Temple's inequality by Wick ordering in two dimensions

(a) A particle in two dimensions has H = −∇² + V with V = x²y²/10 + y⁴ + x² − xy/4 + y² (ħ²/2m = 1). E₀ is its lowest energy. Enclose E₀ from the mean and variance of H in a Gaussian.
(b) As in (a), with V = x²y²/5 + y⁴ + x² − xy/4 + y².
(c) As in (a), with V = x²y²/2 + y⁴ + x² − xy/4 + y².

Bounds are rounded outwards (lower ones down, upper ones up), and energy variances are rounded up. Gaps and percentages come from the rounded numbers as printed.

(a) The ground state is unchanged by every reversal of coordinates that keeps V; let E₁ be the next such level. With V₀ = x² + y²,
  V − V₀ = y⁴ + (1/10)(xy − 5/4)² − 5/32
V₀'s first such excited state is the one that grows as x² times its Gaussian, at 1 + 1 + 2 + 2 = 6, so E₁ ≥ 6 − 5/32 > 29/5 = ρ. If E₁ ≥ ρ, then (H − E₀)(H − ρ) ≥ 0, so a state of mean energy η < ρ and variance σ² gives Temple's bounds η − σ²/(ρ − η) ≤ E₀ ≤ η.

If a Gaussian φ² gives x the variance α, the Wick powers :x²: = x² − α, :x³: = x³ − 3αx and :x⁴: = x⁴ − 6αx² + 3α² are orthogonal, with ⟨(:xⁿ:)²⟩ = n!αⁿ. Mixed powers are their products. In them, the constant term of Hφ/φ is η and the rest gives σ².

Take φ = e^(−x²/2 − y²), with variances (1/2, 1/4). Then
  Hφ/φ = x²y²/10 + y⁴ − xy/4 − 3y² + 3
    = (1/10):x²y²: + :y⁴: + (1/40):x²: − (1/4):xy: − (29/20):y²: + 49/20
  σ² = (1/10)²(1/16) + (3/32) + (1/40)²(1/2) + (1/4)²(1/8) + (29/20)²(1/8) ≤ 0.366
with 72% of that from :y²:. So η = 49/20 and E₀ ≥ 49/20 − 0.366/(29/5 − 49/20) = 15683/6700 > 2.340.

Take φ = e^(−x²/2 − 5y²/6), with variances (1/2, 3/10). Then
  Hφ/φ = x²y²/10 + y⁴ − xy/4 − 16y²/9 + 8/3
    = (1/10):x²y²: + :y⁴: + (3/100):x²: − (1/4):xy: + (13/180):y²: + 1451/600
  σ² = (1/10)²(9/100) + (243/1250) + (3/100)²(1/2) + (1/4)²(3/20) + (13/180)²(9/50) ≤ 0.207
with 94% of that from :y⁴:. So η = 1451/600 and E₀ ≥ 1451/600 − 0.207/(29/5 − 1451/600) > 2.357.

So 2.357 ≤ E₀ ≤ 2.419, a gap of 2.6% of the zero-point energy. Numerically (uncertified) E₀ ≈ 2.4057. On the same scale the lower bounds 2.340 and 2.357 miss it by 2.7% and 2.0%, and the upper bounds 2.450 and 2.419 by 1.8% and 0.55%.

(b) With V₀ = x² + y²,
  V − V₀ = y⁴ + (1/5)(xy − 5/8)² − 5/64
V₀'s first such excited state is the one that grows as x² times its Gaussian, at 1 + 1 + 2 + 2 = 6, so E₁ ≥ 6 − 5/64 > 59/10 = ρ.

Take φ = e^(−x²/2 − y²), with variances (1/2, 1/4). Then
  Hφ/φ = x²y²/5 + y⁴ − xy/4 − 3y² + 3
    = (1/5):x²y²: + :y⁴: + (1/20):x²: − (1/4):xy: − (7/5):y²: + 197/80
  σ² = (1/5)²(1/16) + (3/32) + (1/20)²(1/2) + (1/4)²(1/8) + (7/5)²(1/8) ≤ 0.351
with 70% of that from :y²:. So η = 197/80 and E₀ ≥ 197/80 − 0.351/(59/10 − 197/80) > 2.360.

Take φ = e^(−x²/2 − 5y²/6), with variances (1/2, 3/10). Then
  Hφ/φ = x²y²/5 + y⁴ − xy/4 − 16y²/9 + 8/3
    = (1/5):x²y²: + :y⁴: + (3/50):x²: − (1/4):xy: + (11/90):y²: + 73/30
  σ² = (1/5)²(9/100) + (243/1250) + (3/50)²(1/2) + (1/4)²(3/20) + (11/90)²(9/50) ≤ 0.212
with 92% of that from :y⁴:. So η = 73/30 and E₀ ≥ 73/30 − 0.212/(59/10 − 73/30) = 18503/7800 > 2.372.

So 2.372 ≤ E₀ ≤ 2.434, a gap of 2.6% of the zero-point energy. Numerically (uncertified) E₀ ≈ 2.4204. On the same scale the lower bounds 2.360 and 2.372 miss it by 2.5% and 2.0%, and the upper bounds 2.463 and 2.434 by 1.8% and 0.56%.

(c) With V₀ = x² + y²,
  V − V₀ = y⁴ + (1/2)(xy − 1/4)² − 1/32
V₀'s first such excited state is the one that grows as x² times its Gaussian, at 1 + 1 + 2 + 2 = 6, so E₁ ≥ 6 − 1/32 > 59/10 = ρ.

Take φ = e^(−x²/2 − y²), with variances (1/2, 1/4). Then
  Hφ/φ = x²y²/2 + y⁴ − xy/4 − 3y² + 3
    = (1/2):x²y²: + :y⁴: + (1/8):x²: − (1/4):xy: − (5/4):y²: + 5/2
  σ² = (1/2)²(1/16) + (3/32) + (1/8)²(1/2) + (1/4)²(1/8) + (5/4)²(1/8) ≤ 0.321
with 61% of that from :y²:. So η = 5/2 and E₀ ≥ 5/2 − 0.321/(59/10 − 5/2) = 8179/3400 > 2.405.

Take φ = e^(−x²/2 − 7y²/8), with variances (1/2, 2/7). Then
  Hφ/φ = x²y²/2 + y⁴ − xy/4 − 33y²/16 + 11/4
    = (1/2):x²y²: + :y⁴: + (1/7):x²: − (1/4):xy: − (11/112):y²: + 971/392
  σ² = (1/2)²(4/49) + (384/2401) + (1/7)²(1/2) + (1/4)²(1/7) + (11/112)²(8/49) ≤ 0.202
with 79% of that from :y⁴:. So η = 971/392 and E₀ ≥ 971/392 − 0.202/(59/10 − 971/392) > 2.418.

So 2.418 ≤ E₀ ≤ 2.478, a gap of 2.4% of the zero-point energy. Numerically (uncertified) E₀ ≈ 2.4621. On the same scale the lower bounds 2.405 and 2.418 miss it by 2.3% and 1.8%, and the upper bounds 2.500 and 2.478 by 1.5% and 0.65%.